Seven quantum particles joined as a network of 13 bonds: bounds from springs

Seven distinguishable particles of mass 1 move in the one-dimensional continuum at zero total momentum. They are bonded along 16, 17, 23, 24, 25, 35, 36, 37, 45, 46, 47, 57, 67, and H = Σpᵢ²/2mᵢ + Σ_bonds v(r), with ħ = 1. Bound the ground-state energy E for v = √r and v = r.

Bounds are rounded outwards (lower ones down, upper ones up), and the constants in their formulas in the safe direction. Percentages come from the printed numbers.

If the kinetic energy is at least Σap², with each p conjugate to its bond, then E is at least the sum of the lowest levels e(a) of ap² + v. The naive split divides each particle's 1/2m equally among its bonds. Any springs kr²/2 on the bonds give a split that wastes nothing: if their ground state has ⟨r²⟩ = (1/2)D on a bond, then a = kD²/2 and p = Σₗ⟨rₗ·r⟩pₗ/⟨r²⟩ (optimized Hall–Post). In the tables D, a and e are rounded down in turn, and sums count each bond of a row. For k = 1 the normal modes' z = ω² solve (z − 4)(z − 6)(z² − 6z + 7)(z² − 10z + 23) = 0, and are 1.59, 3.59, 4, 4.41, 6, 6.41, so Σω = ΣD ≈ 12.24.
bonds | naive a | D | a
16 | 1/4 + 1/8 = 3/8 | 1.062746 | 0.564714
17 | 1/4 + 1/10 = 7/20 | 1.044828 | 0.545832
23, 24 | 1/6 + 1/8 = 7/24 | 0.977154 | 0.477414
25 | 1/6 + 1/8 = 7/24 | 0.957254 | 0.458167
35, 45 | 1/8 + 1/8 = 1/4 | 0.909197 | 0.413319
36, 46 | 1/8 + 1/8 = 1/4 | 0.938388 | 0.440286
37, 47 | 1/8 + 1/10 = 9/40 | 0.882937 | 0.389788
57 | 1/8 + 1/10 = 9/40 | 0.892512 | 0.398288
67 | 1/8 + 1/10 = 9/40 | 0.863321 | 0.372661

For v = √r, scaling gives e(a) ≥ 1.05961 a^(1/5). The best springs obey k ∝ 1/D^(3/4), solved by iteration (0.06 s) and rounded.
bond | naive e | e at k = 1 | tuned k | D | a | e
16 | 0.870 | 0.94517 | 0.82 | 1.15359 | 0.54561 | 0.93869
17 | 0.858 | 0.93876 | 0.83 | 1.12966 | 0.52959 | 0.93311
23 (×2) | 0.828 | 0.91395 | 0.9 | 1.01925 | 0.46749 | 0.91012
25 | 0.828 | 0.90646 | 0.92 | 0.99506 | 0.45546 | 0.90539
35 (×2) | 0.803 | 0.88797 | 0.96 | 0.93143 | 0.41642 | 0.88930
36 (×2) | 0.803 | 0.89927 | 0.94 | 0.96610 | 0.43867 | 0.89861
37 (×2) | 0.786 | 0.87763 | 0.99 | 0.89907 | 0.40012 | 0.88223
57 | 0.786 | 0.88142 | 0.98 | 0.90766 | 0.40368 | 0.88379
67 | 0.786 | 0.86977 | 1 | 0.88557 | 0.39211 | 0.87867
Summing over bonds gives E ≥ 10.568 (naive), 11.69922 (k = 1) and 11.70017 (tuned k). Parabolas α + 0.877 kr²/2 that touch v lie above it, so envelope theory gives Σα + (1/2)Σω ≤ 8.281 + 5.897 × √0.877, and E ≤ 13.804. A Gaussian with variances sD has ⟨H⟩ ≤ 1.4742/s + 10.621 s^(1/4), so E ≤ 11.803 at s = 0.625. Write it as exp(−ρ²/4s). Any function of this hyperradius ρ sees at most −0.98280∇² + 7.0069 √ρ in 6 dimensions, the operator that reproduces those terms, so E ≤ 11.773.
Thus 11.70017 ≤ E ≤ 11.773. Relative to the best upper bound, the three splits fall short by 10%, 0.63% and 0.62%, and the envelope misses by 17%. Tuning the springs closes 1% of the gap left at k = 1.

For v = r, scaling gives e(a) ≥ 1.01879 a^(1/3). The best springs obey k ∝ 1/√D, solved by iteration (0.05 s) and rounded.
bond | naive e | e at k = 1 | tuned k | D | a | e
16 | 0.734 | 0.842094 | 0.89 | 1.114906 | 0.553141 | 0.836302
17 | 0.717 | 0.832602 | 0.9 | 1.092717 | 0.537313 | 0.828248
23 (×2) | 0.675 | 0.796250 | 0.93 | 1.005697 | 0.470313 | 0.792282
25 | 0.675 | 0.785403 | 0.95 | 0.981831 | 0.457896 | 0.785248
35 (×2) | 0.641 | 0.758891 | 0.97 | 0.924637 | 0.414652 | 0.759706
36 (×2) | 0.641 | 0.775049 | 0.96 | 0.956675 | 0.439308 | 0.774475
37 (×2) | 0.619 | 0.744207 | 0.99 | 0.894146 | 0.395751 | 0.747983
57 | 0.619 | 0.749578 | 0.99 | 0.902203 | 0.402915 | 0.752469
67 | 0.619 | 0.733144 | 1 | 0.877116 | 0.384666 | 0.740933
Summing over bonds gives E ≥ 8.516 (naive), 10.091615 (k = 1) and 10.092092 (tuned k). Parabolas α + 1.73 kr²/2 that touch v lie above it, so envelope theory gives Σα + (1/2)Σω ≤ 3.935 + 5.976 × √1.73, and E ≤ 11.796. A Gaussian with variances sD has ⟨H⟩ ≤ 1.4938/s + 10.177 √s, so E ≤ 10.146 at s = 0.442. Functions of its hyperradius see at most −0.99587∇² + 4.3308 ρ in 6 dimensions, so E ≤ 10.129.
Thus 10.092092 ≤ E ≤ 10.129. Relative to the best upper bound, the three splits fall short by 16%, 0.37% and 0.36%, and the envelope misses by 16%. Tuning the springs closes 1% of the gap left at k = 1.